Do the charges −1, −1.05 and 1.2 bind at masses 1, 2/3 and 0.1?

In the 3D continuum (ħ = 1), three particles with masses 1, 2/3 and 0.1 and charges −1, −1.05 and 1.2 have
H = p₁²/2 + 3p₂²/4 + 5p₃² + 1.05/r₁₂ − 1.2/r₁₃ − 1.26/r₂₃.
E is the bottom of the spectrum at zero total momentum.

Final and intermediate bounds are rounded outwards (lower ones down, upper ones up), with their coefficients rounded in the safe direction. Percentages come from the printed numbers.

1. The threshold. The atom 13 has reduced mass 1/11 and energy −18/275 and the atom 23 has reduced mass 2/23 and energy −3969/57500, so binding means E < −3969/57500 ≈ −0.06903. Far away, particle 1 feels −0.15/r, which guarantees some binding but not how much.

2. One exponential. Any state's mean energy bounds E from above. Put r₁₂ = x + y, r₁₃ = x + z, r₂₃ = y + z, with volume r₁₂r₁₃r₂₃ dx dy dz. For the weight exp(−αx − βy − γz), let Π = αβγ. In units of 1/Π³, the overlap (the integral of 1) is 2(α + β + γ)(αβ + αγ + βγ) − 4Π, and the integral of 1/r₁₂ is 2α²β² + (α + β + γ)Π. By parts, ψ = e^(−F) has ⟨p²⟩ = ⟨∇²F⟩/2. Between two exponentials with exponents a, b and a′, b′ at a particle, its p² gives (a + b)(a′ + b′) − (ab′ + a′b)(1 − cos θ), with θ the angle there, and the integral of 1 − cos θ₁ is 4α²(β + γ). Take ψ = exp(−r₁₂/2 − 5r₁₃/2 − 3r₂₃).
ψ² has (α, β, γ) = (6, 7, 11), Π = 462 and overlap 2·24·185 − 4·462 = 7032. 1/r₁₂ gives 2·42² + 11088 = 14616, 1/r₁₃ gives 2·66² + 11088 = 19800 and 1/r₂₃ gives 2·77² + 11088 = 22946.
Then p₁² gives (1/2)·14616 + (5/2)·19800 = 56808, p₂² gives (1/2)·14616 + 3·22946 = 76146 and p₃² gives (5/2)·19800 + 3·22946 = 118338. The kinetic energy is (1/2)·56808 + (3/4)·76146 + 5·118338 = 1354407/2 and the net attraction is −1.05·14616 + 1.2·19800 + 1.26·22946 = 37325.16.
Multiplying the exponents by λ gives ⟨H⟩ ≤ 96.304λ² − 5.3079λ. At λ ≈ 0.02756, E ≤ −5.3079²/(4·96.304) ≤ −0.07313. That is 5.9% below −3969/57500.

3. Two exponentials. Take ψ = φ + 0.9χ, with φ = exp(−r₁₂ − 2r₁₃ − 7r₂₃) and χ = exp(−r₁₂ − 7r₁₃ − 2r₂₃).
φ² has (α, β, γ) = (6, 16, 18), Π = 1728 and overlap 2·40·492 − 4·1728 = 32448. 1/r₁₂ gives 2·96² + 69120 = 87552, 1/r₁₃ gives 2·108² + 69120 = 92448 and 1/r₂₃ gives 2·288² + 69120 = 235008.
Then p₁² gives 87552 + 2·92448 = 272448, p₂² gives 87552 + 7·235008 = 1732608 and p₃² gives 2·92448 + 7·235008 = 1829952. The kinetic energy is (1/2)·272448 + (3/4)·1732608 + 5·1829952 = 10585440 and the net attraction is −1.05·87552 + 1.2·92448 + 1.26·235008 = 315118.08.
φχ has (α, β, γ) = (11, 11, 18), Π = 2178 and overlap 2·40·517 − 4·2178 = 32648. 1/r₁₂ gives 2·121² + 87120 = 116402, 1/r₁₃ gives 2·198² + 87120 = 165528 and 1/r₂₃ gives 2·198² + 87120 = 165528. The three 1 − cos θ give 14036, 14036 and 28512.
Then p₁² gives 24·32648 − 9·14036 = 657228, p₂² gives 24·32648 − 9·14036 = 657228 and p₃² gives 81·32648 − 53·28512 = 1133352. The kinetic energy is (1/2)·657228 + (3/4)·657228 + 5·1133352 = 6488295 and the net attraction is −1.05·116402 + 1.2·165528 + 1.26·165528 = 284976.78.
χ² has (α, β, γ) = (16, 6, 18), Π = 1728 and overlap 2·40·492 − 4·1728 = 32448. 1/r₁₂ gives 2·96² + 69120 = 87552, 1/r₁₃ gives 2·288² + 69120 = 235008 and 1/r₂₃ gives 2·108² + 69120 = 92448.
Then p₁² gives 87552 + 7·235008 = 1732608, p₂² gives 87552 + 2·92448 = 272448 and p₃² gives 7·235008 + 2·92448 = 1829952. The kinetic energy is (1/2)·1732608 + (3/4)·272448 + 5·1829952 = 10220400 and the net attraction is −1.05·87552 + 1.2·235008 + 1.26·92448 = 306564.48.
Relative to φ², the other two have the weights 1.8·(96/121)³ ≈ 0.8989387 and 0.81·1³ = 0.81. The sums are about 88079.4 for the norm, 24696500 for the kinetic energy and 819612 for the attraction.
Multiplying the exponents by λ gives ⟨H⟩ ≤ 280.39λ² − 9.3053λ. At λ ≈ 0.01659, E ≤ −9.3053²/(4·280.39) ≤ −0.07720.

Result: E ≤ −0.07720. The system is bound by at least 0.07720 − 3969/57500 ≥ 0.00817, or about 11.8% of the atom's binding energy. A large basis gives −0.08214 (uncertified), so the proof finds about 62% of the binding.
Step 3's state has ⟨1/r₁₂⟩ ≤ 0.0496, ⟨1/r₁₃⟩ ≈ 0.0813 and ⟨1/r₂₃⟩ ≈ 0.0864. So it stays below −3969/57500 while the coefficient of 1/r₁₂ is under 1.05 + 0.00817/0.0496 ≥ 1.21.

Second case. Three particles with masses 1, 2/3 and 0.1 and charges −1, −1 and 3/2 have
H = p₁²/2 + 3p₂²/4 + 5p₃² + 1/r₁₂ − 3/(2r₁₃) − 3/(2r₂₃).

1. The threshold. The atom 13 has reduced mass 1/11 and energy −9/88 and the atom 23 has reduced mass 2/23 and energy −9/92, so binding means E < −9/88 ≈ −0.10227. Far away, particle 2 feels −1/(2r), which guarantees some binding but not how much.

2. One exponential. Take ψ = exp(−r₁₂ − 7r₁₃/2 − 3r₂₃).
ψ² has (α, β, γ) = (9, 8, 13), Π = 936 and overlap 2·30·293 − 4·936 = 13836. 1/r₁₂ gives 2·72² + 28080 = 38448, 1/r₁₃ gives 2·117² + 28080 = 55458 and 1/r₂₃ gives 2·104² + 28080 = 49712.
Then p₁² gives 38448 + (7/2)·55458 = 232551, p₂² gives 38448 + 3·49712 = 187584 and p₃² gives (7/2)·55458 + 3·49712 = 343239. The kinetic energy is (1/2)·232551 + (3/4)·187584 + 5·343239 = 3946317/2 and the net attraction is −38448 + (3/2)·55458 + (3/2)·49712 = 119307.
Multiplying the exponents by λ gives ⟨H⟩ ≤ 142.611λ² − 8.62294λ. At λ ≈ 0.03023, E ≤ −8.62294²/(4·142.611) ≤ −0.13034. That is 27.4% below −9/88.

3. Two exponentials. Take ψ = φ + 0.8χ, with φ = exp(−2r₁₂ − 3r₁₃ − 8r₂₃) and χ = exp(−2r₁₂ − 8r₁₃ − 2r₂₃).
φ² has (α, β, γ) = (10, 20, 22), Π = 4400 and overlap 2·52·860 − 4·4400 = 71840. 1/r₁₂ gives 2·200² + 228800 = 308800, 1/r₁₃ gives 2·220² + 228800 = 325600 and 1/r₂₃ gives 2·440² + 228800 = 616000.
Then p₁² gives 2·308800 + 3·325600 = 1594400, p₂² gives 2·308800 + 8·616000 = 5545600 and p₃² gives 3·325600 + 8·616000 = 5904800. The kinetic energy is (1/2)·1594400 + (3/4)·5545600 + 5·5904800 = 34480400 and the net attraction is −308800 + (3/2)·325600 + (3/2)·616000 = 1103600.
φχ has (α, β, γ) = (15, 14, 21), Π = 4410 and overlap 2·50·819 − 4·4410 = 64260. 1/r₁₂ gives 2·210² + 220500 = 308700, 1/r₁₃ gives 2·315² + 220500 = 418950 and 1/r₂₃ gives 2·294² + 220500 = 393372. The three 1 − cos θ give 31500, 28224 and 51156.
Then p₁² gives 50·64260 − 22·31500 = 2520000, p₂² gives 40·64260 − 20·28224 = 2005920 and p₃² gives 110·64260 − 70·51156 = 3487680. The kinetic energy is (1/2)·2520000 + (3/4)·2005920 + 5·3487680 = 20202840 and the net attraction is −308700 + (3/2)·418950 + (3/2)·393372 = 909783.
χ² has (α, β, γ) = (20, 8, 20), Π = 3200 and overlap 2·48·720 − 4·3200 = 56320. 1/r₁₂ gives 2·160² + 153600 = 204800, 1/r₁₃ gives 2·400² + 153600 = 473600 and 1/r₂₃ gives 2·160² + 153600 = 204800.
Then p₁² gives 2·204800 + 8·473600 = 4198400, p₂² gives 2·204800 + 2·204800 = 819200 and p₃² gives 8·473600 + 2·204800 = 4198400. The kinetic energy is (1/2)·4198400 + (3/4)·819200 + 5·4198400 = 23705600 and the net attraction is −204800 + (3/2)·473600 + (3/2)·204800 = 812800.
Relative to φ², the other two have the weights 1.6·(440/441)³ ≈ 1.589140 and 0.64·(11/8)³ = 1.66375. The sums are about 267661 for the norm, 106026000 for the kinetic energy and 3901670 for the attraction.
Multiplying the exponents by λ gives ⟨H⟩ ≤ 396.121λ² − 14.5769λ. At λ ≈ 0.01840, E ≤ −14.5769²/(4·396.121) ≤ −0.13410.

Result: E ≤ −0.13410. The system is bound by at least 0.13410 − 9/88 ≥ 0.03182, or about 31.1% of the atom's binding energy. A large basis gives −0.14184 (uncertified), so the proof finds about 80% of the binding.
Step 3's state has ⟨1/r₁₂⟩ ≤ 0.0784, ⟨1/r₁₃⟩ ≈ 0.122 and ⟨1/r₂₃⟩ ≈ 0.109. So it stays below −9/88 while the coefficient of 1/r₁₂ is under 1 + 0.03182/0.0784 ≥ 1.40.